The anatomy of a DQG certificate for the 2-methylallyl radical (C₄H₇), (11e, 11o)

The model geometry is Cs, with these bond lengths in Å: C1–C2, C2–C4 1.38; C2–C3 1.51; C1–H1, C4–H6 1.08; C1–H2, C4–H7 1.07; C3–H3, C3–H4 1.09; C3–H5 1.09. Angles: C1–C2–C3 119°, H5–C3–C2 110°, H3–C3–C2 111°, H1–C1–C2 121°, H2–C1–C2 122°. Dihedrals: C1–C2–C3–H5 90°, H3–C3–C2–C1 −151°, H1–C1–C2–C3 −179°, H2–C1–C2–C3 1°, H4–C3–C2–C1 −29°. H is the Coulomb Hamiltonian of 11 electrons in the 11 natural orbitals of a ²A″ CASSCF/def2-SVP solution, with 10 inner orbitals (7 a′, 3 a″) kept full. This finite model is defined by its integrals in double precision, and its lower bounds say nothing about the continuum.

Orbitals (Cs labels; main atomic weights):
1 (a′): σ(C–H); C1/C4 2s 30%, H2/H7 1s 26%, C1/C4 2p 23%
2 (a″): σ(C1–H2, C4–H7); H2/H7 1s 34%, C1/C4 2p 28%, C1/C4 2s 26%
3 (a′): σ(C–H); C1/C4 2p 55%, H1/H6 1s 26%
4 (a″): σ(C–H); C1/C4 2p 52%, H1/H6 1s 33%
5 (a′): π(C1–C2, C2–C4); C1/C4 2p 52%, C2 2p 46%
6 (a″): nonbonding; C1/C4 2p 99%
7 (a′): π*(C1–C2, C2–C4); C2 2p 50%, C1/C4 2p 48%
8 (a′): σ*(C–H); H1/H6 1s 33%, C1/C4 2s 31%, H2/H7 1s 18%
9 (a″): σ*(C–H); H1/H6 1s 31%, C1/C4 2s 30%, H2/H7 1s 23%
10 (a′): σ*(C–H); C1/C4 2p 36%, H2/H7 1s 35%
11 (a″): σ*(C–H); C1/C4 2p 41%, H2/H7 1s 29%

The determinant Φ with occupations |22222100000⟩ and unpaired spins up lies at −155.3672 hartree. E is H's lowest doublet eigenvalue, in millihartree (mEh) from there, and −E will be called the correlation energy. Which spin and symmetry blocks of the D, Q and G conditions carry the lower bound, and which squares hold its slack?

Energy bounds are rounded outwards (lower ones down, upper ones up). The gaps and percentages that follow come from the printed numbers, except the channels' shares in Φ and Ψ, which are rounded to add up to 100%.

⟨H⟩ is linear in the one- and two-electron density matrices (the moments), so its minimum under conditions that every state obeys is a lower bound, here certified in interval arithmetic. The minimizing moments are called the optimum. With annihilators a, occupations n = a†a and their total N, ⟨B†B⟩ ≥ 0 for any linear combination B of monomials aa (D), a†a† (Q) or a†a (G). The moments are averaged over the doublet (Φ's and Ψ's below, too), and obey the sum rules ⟨S²⟩ = 3/4 and ⟨X(N − 11)⟩ = 0 for X = 1 or a†a. So the 11 electrons form 35/2 singlet and 75/2 triplet pairs, as do the 11 holes. The singlet operators are P(p,q) = (a_p↑a_q↓ + a_q↑a_p↓)/√2, P(p,p) = a_p↑a_p↓ and C(p,q) = (a†_p↑a_q↑ + a†_p↓a_q↓)/√2, and the triplets are represented by R(p,q) = a_p↑a_q↑ and M(p,q) = a†_p↑a_q↓. Each condition thus splits into a singlet and a triplet channel, which are matrices with a row for each operator.

Full CI (52,272 ²A″ functions) gives a state Ψ with the leading weights |22222100000⟩ 0.895, |22221110000⟩ 0.046, |22220120000⟩ 0.016, |22112100011⟩ 0.0028, |11222101100⟩ 0.0025, |22112101100⟩ 0.0018 and occupations 1.981, 1.981, 1.981, 1.979, 1.915, 1.000, 0.087, 0.021, 0.020, 0.018, 0.018. Ψ proves E ≤ −117.8 and is numerically exact, so a lower bound's gap to that is its own slack. DQG gives E ≥ −138.2 in 8.9 s, a gap of 20.4 mEh, or 17% of the correlation energy.

The multipliers found write H − L = Σ w B†B, with L the bound and w ≥ 0 in mEh, up to the sum rules and the spin average. So in Φ the squares add up to −L = 138.2 mEh. These are the largest, with the leading terms of each normalized B (all such details are uncertified).
block | terms of B that annihilate Φ | its other terms | w | ⟨B†B⟩ in Φ | product
G singlet A″ | 0.32 C(1,2) − 0.32 C(8,9) − 0.32 C(10,11) + … | −0.09 C(6,5) + 0.09 C(7,6) + 0.03 C(11,3) − 0.02 C(10,4) + 0.02 C(9,1) + … | 2247 | 0.011 | 24.7
G singlet A′ | 0.48 C(3,10) − 0.48 C(4,11) − 0.46 C(2,9) + … | −0.07 C(11,4) + 0.07 C(10,3) + 0.06 C(8,1) − 0.06 C(9,2) − 0.06 C(6,6) + … | 1024 | 0.021 | 21.5
G singlet A″ | 0.43 C(3,11) − 0.40 C(4,10) + 0.40 C(1,9) + … | 0.06 C(7,6) − 0.05 C(6,5) + 0.05 C(11,3) + 0.05 C(9,1) − 0.05 C(10,4) + … | 881 | 0.014 | 12.3
G triplet A′ | 0.93 M(5,7) + 0.19 M(7,7) + … | 0.15 M(6,6) − 0.14 M(7,5) + … | 355 | 0.030 | 10.7
That is 50% of the sum.

In Ψ they add up to the gap, and the bound would be exact if every B annihilated Ψ. These are the largest there.
block | terms of B that annihilate Φ | its other terms | w | ⟨B†B⟩ in Ψ | product
G singlet A′ | 0.54 C(2,6) + 0.52 C(1,7) + 0.40 C(6,9) + … | 0.08 C(9,6) + 0.07 C(6,2) + 0.06 C(7,1) + 0.03 C(8,5) − 0.02 C(6,4) + … | 187 | 0.0076 | 1.42
G singlet A″ | 0.57 C(1,6) + 0.49 C(2,7) − 0.41 C(6,8) + … | −0.08 C(8,6) + 0.06 C(6,1) + 0.05 C(7,2) − 0.03 C(9,5) − 0.03 C(10,6) + … | 178 | 0.0065 | 1.16
G triplet A′ | 0.93 M(5,7) + 0.19 M(7,7) + … | 0.15 M(6,6) − 0.14 M(7,5) + … | 355 | 0.0029 | 1.03
G singlet A″ | 0.32 C(1,2) − 0.32 C(8,9) − 0.32 C(10,11) + … | −0.09 C(6,5) + 0.09 C(7,6) + 0.03 C(11,3) − 0.02 C(10,4) + 0.02 C(9,1) + … | 2247 | 0.00036 | 0.809
That is 22% of the sum.

Each channel's share of those two sums, over all its squares before rounding, and the bound without it:
channel | rows | in Φ | in Ψ | E ≥ without it | factor on the gap
D singlet | 66 | 6% | 7% | −143.1 | ×1.24
D triplet | 55 | < 1% | 7% | −140.1 | ×1.09
Q singlet | 66 | 9% | 8% | −145.9 | ×1.38
Q triplet | 55 | < 1% | < 1% | −138.2 | ×1.00
G singlet | 121 | 57% | 50% | −2889 | ×136
G triplet | 121 | 28% | 28% | −159.8 | ×2.06

Without the G singlet, the optimum violates G, for example on orbitals 1 [σ(C–H)], 2 [σ(C1–H2, C4–H7)] and 8, 9 [σ*(C–H)]. Take B₁ = a†₈↓a₉↓ and B₂ = a†₁↑a₂↑.
rounded mean of | Ψ | optimum
B₁†B₁ = (1−n₈↓)n₉↓ = n₉↓ − n₈↓n₉↓ | 0.010 | 0.054
B₂†B₂ = (1−n₁↑)n₂↑ = n₂↑ − n₁↑n₂↑ | 0.009 | 0.048
B₁†B₂ = a†₉↓a₈↓a†₁↑a₂↑ = a†₁↑a†₉↓a₈↓a₂↑ | 0.002 | 0.306
In the last column the cross term's size exceeds the Cauchy–Schwarz limit √(0.054×0.048) = 0.051. For B = B₁ − B₂, ⟨B†B⟩ = 0.054 + 0.048 − 2×0.306 = −0.510, against 0.015 in Ψ.

Without the G triplet, the optimum violates G, for example on orbitals 5 [π(C1–C2, C2–C4)], 6 [nonbonding] and 7 [π*(C1–C2, C2–C4)]. Take B₁ = a†₇↑a₅↓, B₂ = a†₆↑a₆↓ and B₃ = a†₅↑a₇↓.
rounded mean of | Ψ | optimum
B₁†B₁ = n₅↓(1−n₇↑) = n₅↓ − n₅↓n₇↑ | 0.947 | 0.961
B₂†B₂ = (1−n₆↑)n₆↓ = n₆↓ − n₆↑n₆↓ | 0.497 | 0.498
B₃†B₃ = (1−n₅↑)n₇↓ = n₇↓ − n₅↑n₇↓ | 0.033 | 0.039
B₁†B₂ = a†₅↓a₇↑a†₆↑a₆↓ = −a†₅↓a†₆↑a₇↑a₆↓ | −0.098 | −0.112
B₁†B₃ = a†₅↓a₇↑a†₅↑a₇↓ = −a†₅↑a†₅↓a₇↓a₇↑ | 0.124 | 0.193
B₂†B₃ = a†₆↓a₆↑a†₅↑a₇↓ = −a†₅↑a†₆↓a₇↓a₆↑ | −0.098 | −0.112
For B = B₁ − B₂ − 5B₃, the last column gives ⟨B†B⟩ = 0.961 + 0.498 + 25×0.039 + 2×0.112 − 10×0.193 − 10×0.112 = −0.392, against 0.245 in Ψ.

Without the Q singlet, the optimum violates Q, for example on orbitals 5 [π(C1–C2, C2–C4)] and 6 [nonbonding]. Take B₁ = a†₅↑a†₅↓ and B₂ = a†₆↑a†₆↓.
rounded mean of | Ψ | optimum
B₁†B₁ = (1−n₅↑)(1−n₅↓) = 1 − n₅↑ − n₅↓ + n₅↑n₅↓ | 0.017 | 0.024
B₂†B₂ = (1−n₆↑)(1−n₆↓) = 1 − n₆↑ − n₆↓ + n₆↑n₆↓ | 0.003 | 0.000
B₁†B₂ = a₅↓a₅↑a†₆↑a†₆↓ = a†₆↑a†₆↓a₅↓a₅↑ | −0.001 | −0.056
In the last column B₂ has a mean square of about zero, which by Cauchy–Schwarz leaves no room for such a cross term. For B = B₁ + B₂, ⟨B†B⟩ = 0.024 + 0.000 − 2×0.056 = −0.088, against 0.018 in Ψ.

Without the D singlet, the optimum violates D, for example on orbitals 6 [nonbonding] and 11 [σ*(C–H)]. Take B₁ = a₆↓a₆↑ and B₂ = a₁₁↓a₁₁↑.
rounded mean of | Ψ | optimum
B₁†B₁ = n₆↑n₆↓ | 0.003 | 0.019
B₂†B₂ = n₁₁↑n₁₁↓ | 0.002 | −0.001
B₁†B₂ = a†₆↑a†₆↓a₁₁↓a₁₁↑ | 0.000 | −0.026
The last column's −0.001 for B₂ is already impossible, and the cross term makes it worse. For B = B₁ + B₂, ⟨B†B⟩ = 0.019 − 0.001 − 2×0.026 = −0.034, against 0.005 in Ψ.

Without the D triplet, the optimum violates D, for example on orbitals 3, 4 [σ(C–H)] and 8, 10, 11 [σ*(C–H)]. Take B₁ = a₈↑a₃↑, B₂ = a₁₀↑a₃↑ and B₃ = a₁₁↑a₄↑.
rounded mean of | Ψ | optimum
B₁†B₁ = n₃↑n₈↑ | 0.00866 | 0.00707
B₂†B₂ = n₃↑n₁₀↑ | 0.00555 | 0.00357
B₃†B₃ = n₄↑n₁₁↑ | 0.00536 | 0.00352
B₁†B₂ = n₃↑a†₈↑a₁₀↑ | 0.00073 | −0.00009
B₁†B₃ = a†₃↑a†₈↑a₁₁↑a₄↑ | −0.00145 | −0.00265
B₂†B₃ = a†₃↑a†₁₀↑a₁₁↑a₄↑ | 0.00303 | 0.00372
For B = B₁ − 2B₂ + 2B₃, the last column gives ⟨B†B⟩ = 0.00707 + 4×0.00357 + 4×0.00352 + 4×0.00009 − 4×0.00265 − 8×0.00372 = −0.00457, against 0.01934 in Ψ.

Dropping a single symmetry block of G gives these lower bounds, and factors on the gap.
symmetry | rows | singlet | triplet
A′ | 61 | −310.8 (×9.46) | −152.4 (×1.70)
A″ | 60 | −2624 (×123) | −151.4 (×1.65)